Low levels of a power plus a logarithm in six dimensions, bounded by tangent power laws

In the continuum in six dimensions, H = −∇² + V(r) (ħ = 1, mass ½), with V(r) = √r + ln r. A level (n,ℓ) has n radial nodes and angular momentum ℓ. Bound (0,0), (0,1), (1,0), (0,2), (1,1), (1,2), (0,4), (2,1) and (3,0), with errors relative to each level's kinetic energy.

Bounds are rounded outwards (lower ones down, upper ones up). Errors and gaps come from the printed numbers.

Here V′ = 1/r + 0.5/√r is positive, and V″ = −1/r² − 0.25/r^(3/2). If V is a convex function of h(r), each tangent c + a h lies below V and bounds every level from below, by min–max. Concavity gives upper bounds. Any contact radius t is valid. The tables round the best t, and give the tangent's a and c, the level in the potential a h, and the bound that results. Errors are measured from the middle of the node count's intervals, in the last table.

For h = −1/r, rV″ + 2V′ = 1/r + 0.75/√r is positive, so V is convex in h. Then a = t + 0.5t^(3/2) and c = 1 + 1.5√t + ln(t). The Coulomb levels give E ≥ c − 0.25a²/N², with N = n + ℓ + 2.5. This is best where t³V′ = t² + 0.5t^(5/2) equals 2N².
level | N | t | a | c | level of a h | lower | error
(0,0) | 2.5 | 2.6 | 4.6962 | 4.3742 | −0.8822 | 3.492 | 19%
(0,1) | 3.5 | 3.6 | 7.0153 | 5.1270 | −1.0044 | 4.122 | 14%
(1,0) | 3.5 | 3.6 | 7.015 | 5.127 | −1.004 | 4.12 | 41%
(0,2) | 4.5 | 4.4 | 9.015 | 5.628 | −1.003 | 4.62 | 11%
(1,1) | 4.5 | 4.4 | 9.015 | 5.628 | −1.003 | 4.62 | 32%
(1,2) | 5.5 | 5.3 | 11.40 | 6.121 | −1.074 | 5.04 | 27%
(0,4) | 6.5 | 6.1 | 13.6329 | 6.5130 | −1.0997 | 5.413 | 7.8%
(2,1) | 5.5 | 5.3 | 11.40 | 6.121 | −1.074 | 5.04 | 44%
(3,0) | 5.5 | 5.3 | 11.40 | 6.121 | −1.074 | 5.04 | 59%

For h = r², rV″ − V′ = −2/r − 0.75/√r is negative, so V is concave in h. Then a = 0.5/t² + 0.25/t^(3/2) and c = −0.5 + 0.75√t + ln(t). The oscillator gives E ≤ c + M√a, with M = 4n + 2ℓ + 6. This is best where t³V′ = t² + 0.5t^(5/2) equals 0.5M².
level | M | t | a | c | level of a h | upper | error
(0,0) | 6 | 3.1 | 0.097833 | 1.9519 | 1.8767 | 3.829 | 17%
(0,1) | 8 | 4 | 0.062500 | 2.3863 | 2.0000 | 4.387 | 13%
(1,0) | 10 | 4.9 | 0.04387 | 2.749 | 2.095 | 4.85 | 31%
(0,2) | 10 | 4.9 | 0.04387 | 2.749 | 2.095 | 4.85 | 11%
(1,1) | 12 | 5.7 | 0.03376 | 3.031 | 2.205 | 5.24 | 26%
(1,2) | 14 | 6.6 | 0.02622 | 3.314 | 2.267 | 5.59 | 22%
(0,4) | 14 | 6.6 | 0.026223 | 3.3139 | 2.2671 | 5.581 | 7.1%
(2,1) | 16 | 7.4 | 0.02155 | 3.542 | 2.349 | 5.90 | 32%
(3,0) | 18 | 8.2 | 0.018083 | 3.752 | 2.421 | 6.18 | 38%

For h = ln r, rV″ + V′ = 0.25/√r is positive, so V is convex in h. Then a = 1 + 0.5√t and c = √t − 0.5√t ln(t). By scaling, E ≥ c + a[ε − ½ ln a], where ε is a node-count bound for −∇² + ln r.
level | ε | t | a | c | level of a h | lower | error
(0,0) | 1.8443 | 2.8 | 1.83666 | 0.81188 | 2.82905 | 3.640 | 3.0%
(0,1) | 2.1578 | 3.7 | 1.96177 | 0.6652 | 3.5721 | 4.237 | 2.3%
(1,0) | 2.2758 | 4.2 | 2.0247 | 0.5789 | 3.8937 | 4.472 | 6.1%
(0,2) | 2.3962 | 4.6 | 2.0724 | 0.5082 | 4.2108 | 4.719 | 1.9%
(1,1) | 2.4881 | 5 | 2.11803 | 0.4367 | 4.4751 | 4.911 | 5.2%
(1,2) | 2.6638 | 5.9 | 2.2145 | 0.2733 | 5.0187 | 5.292 | 4.5%
(0,4) | 2.75 | 6.3 | 2.2550 | 0.2001 | 5.2844 | 5.484 | 1.5%
(2,1) | 2.739 | 6.3 | 2.2550 | 0.2001 | 5.2596 | 5.459 | 7.0%
(3,0) | 2.8144 | 6.7 | 2.294 | 0.127 | 5.504 | 5.63 | 9.0%

For h = √r, rV″ + V′/2 = −0.5/r is negative, so V is concave in h. Then a = 2/√t + 1 and c = ln(t) − 2. By scaling, E ≤ c + ε a^(4/5), where ε is a node-count bound for −∇² + √r.
level | ε | t | a | c | level of a h | upper | error
(0,0) | 2.4886 | 2.9 | 2.17444 | −0.9353 | 4.6327 | 3.698 | 3.3%
(0,1) | 2.8119 | 3.8 | 2.02598 | −0.6650 | 4.9466 | 4.282 | 2.3%
(1,0) | 2.9915 | 4.4 | 1.95346 | −0.5184 | 5.1113 | 4.593 | 5.8%
(0,2) | 3.0875 | 4.7 | 1.92253 | −0.4524 | 5.2084 | 4.756 | 1.7%
(1,1) | 3.2421 | 5.2 | 1.87706 | −0.3513 | 5.3655 | 5.015 | 4.5%
(1,2) | 3.4677 | 6.1 | 1.8098 | −0.1917 | 5.5737 | 5.382 | 3.6%
(0,4) | 3.5494 | 6.4 | 1.79057 | −0.1437 | 5.6565 | 5.513 | 1.1%
(2,1) | 3.6045 | 6.6 | 1.7785 | −0.1129 | 5.7133 | 5.601 | 5.5%
(3,0) | 3.7413 | 7.2 | 1.74536 | −0.0259 | 5.8416 | 5.816 | 6.9%

A validated node count gives the true levels. They are shown with the gap between the best bounds above, the uncertified kinetic energy and mean radius, and the local power 1 + rV″/V′ there:
level | E between | envelope gap | ⟨T⟩ | ⟨r⟩ | power
(0,0) | 3.6675 and 3.6676 | 6.3% | 0.926 | 2.99 | 0.23
(0,1) | 4.2597 and 4.2598 | 4.6% | 0.988 | 3.90 | 0.25
(1,0) | 4.5340 and 4.5341 | 12% | 1.02 | 4.60 | 0.26
(0,2) | 4.7386 and 4.7387 | 3.6% | 1.04 | 4.78 | 0.26
(1,1) | 4.9666 and 4.9667 | 9.7% | 1.07 | 5.45 | 0.27
(1,2) | 5.3420 and 5.3421 | 8.0% | 1.12 | 6.29 | 0.28
(0,4) | 5.5006 and 5.5007 | 2.6% | 1.13 | 6.46 | 0.28
(2,1) | 5.5385 and 5.5386 | 12% | 1.14 | 6.94 | 0.28
(3,0) | 5.7349 and 5.7350 | 16% | 1.17 | 7.60 | 0.29

Of the eight steps between these levels in order of energy, the envelopes prove (0,0) < (0,1), (0,1) < (1,0), (1,0) < (0,2), (0,2) < (1,1), (1,1) < (1,2), (1,2) < (0,4) and (2,1) < (3,0).